Orientation of cyanoacetylene in 10 kV/cm and 15 GW/cm²

Treat cyanoacetylene (SMILES C#CC#N) as a rigid linear rotor with B = 4.516 GHz. A static field of 10 kV/cm acts on its dipole of 3.91 D, and a nonresonant laser of 15 GW/cm², polarized along that field, acts on its polarizability anisotropy of 6.7 Å³ (B3LYP/def2-SVPD). The coupling is 0.5034 GHz per D·kV/cm and 0.3163 GHz per Å³·GW/cm². In units of B, rounded, with constants dropped and nuclear spin ignored,

H = J² − 4.36 cos θ − 7.04 cos²θ,

where θ is the angle between axis and field. The angular momentum J has projection M = 2 on the field. Bound the lowest energy E in this sector, and its ⟨cos θ⟩. All claims are about this model, not about experiment.

Bounds, including derived ones and the tabulated min U and max U, are rounded outwards (lower ones down, upper ones up). Slacks come from the printed numbers.

Put c = cos θ and write the state's θ dependence as (1 − c²)f(c). Then H takes f to −(1 − c²)f″ + 6cf′ + (6 − 4.36c − 7.04c²)f. Dropping the derivatives gives E ≥ −5.40, from c = 1. The field-free state f = 1 has ⟨c⟩ = 0 and ⟨c²⟩ = 1/7, so E ≤ 4.9943.

For f = exp(∫W dc) the local energy is

U = 6 − 4.36c − 7.04c² + 6cW − (1 − c²)(W′ + W²),

and Barta's inequalities put E between its least and greatest values on [−1, 1]. The least is concave in W, so finding a good polynomial W is a convex problem.

W = 0.7 gives U = 5.51 − 0.16c − 6.55c², with minima −0.88 at c = −1 and −1.20 at c = 1.

W = 0.85 + 0.97c gives U = 4.3075 − 0.909c − 0.4684c² + 1.649c³ + 0.9409c⁴, with minima 4.040 at c = −1 and 3.992 at c = 0.45.

W = 0.92587 + 0.922c − 0.246c² gives U ≈ 4.220765 − 0.020084c − 0.123321c² + 0.192928c³ + 0.33404c⁴ − 0.453624c⁵ + 0.060516c⁶, with minima 4.20972 at c = −0.43, 4.20946 at c = 0.38 and 4.21122 at c = 1.

In the table, Ritz's upper bound uses a polynomial f of one degree more than W. Degree 25 gives E ≤ 4.21776757, which is 0.777 below the field-free state's energy. Slack is the distance from min U up to that bound, relative to 0.777. The moments are those of the dual optimum, an uncertified distribution on the lowest points of U.

degree of W | min U | slack | max U | Ritz | ⟨c⟩ | ⟨c²⟩ | time
0 | −1.2 | 697% | 5.6 | 4.48 | 0.000 | 1.000 | 30 ms
1 | 3.99 | 29% | 5.6 | 4.245 | 0.316 | 0.262 | 50 ms
2 | 4.2094 | 1.1% | 4.78 | 4.2202 | 0.286 | 0.221 | 70 ms
3 | 4.2109 | 0.88% | 5.06 | 4.21788 | 0.281 | 0.221 | 90 ms
5 | 4.21741 | 0.046% | 4.232 | 4.21776768 | 0.284 | 0.218 | 100 ms
7 | 4.2177632 | 0.00056% | 4.2208 | 4.21776757 | 0.285 | 0.218 | 200 ms

The state of degree 25 has ⟨c⟩ = 0.285 and ⟨c²⟩ = 0.218. Altogether 4.2177632 ≤ E ≤ 4.21776757, or about 19.05 GHz for cyanoacetylene. Ritz's bound is at least as close as Barta's in every row. The constant W = 4.36/6 would make U flat, and the bound exact, if the cos²θ coupling were W² ≈ 0.528 in place of 7.04.

E is concave in the coupling x = 4.36 of cos θ, with slope −⟨cos θ⟩. Lower bounds on either side (each from its own W), with the Ritz bound at x (rounded up), therefore enclose the slope. W of degree 0 gives E ≥ −8 at x = −25.64 and E ≥ −13 at 34.36, so (−8 − 5)/30 ≤ ⟨cos θ⟩ ≤ (5 + 13)/30, or −0.5 ≤ ⟨cos θ⟩ ≤ 0.6. W of degree 1 gives E ≥ 4.73 at x = 1.36 and E ≥ 2.92 at 7.36, so (4.73 − 4.22)/3 ≤ ⟨cos θ⟩ ≤ (4.22 − 2.92)/3, or 0.17 ≤ ⟨cos θ⟩ ≤ 0.44. W of degree 7 gives E ≥ 4.220607 at x = 4.35 and E ≥ 4.214913 at 4.37, so (4.220607 − 4.217768)/0.01 ≤ ⟨cos θ⟩ ≤ (4.217768 − 4.214913)/0.01, or 0.2839 ≤ ⟨cos θ⟩ ≤ 0.2855. The mean dipole of cyanoacetylene along the field is between 1.1100 and 1.1164 D.

Gaps and ratios use the printed bounds unless stated. Intermediate decimals and uncertified values are each rounded from full precision. The final lower bound is the table's at degree 7.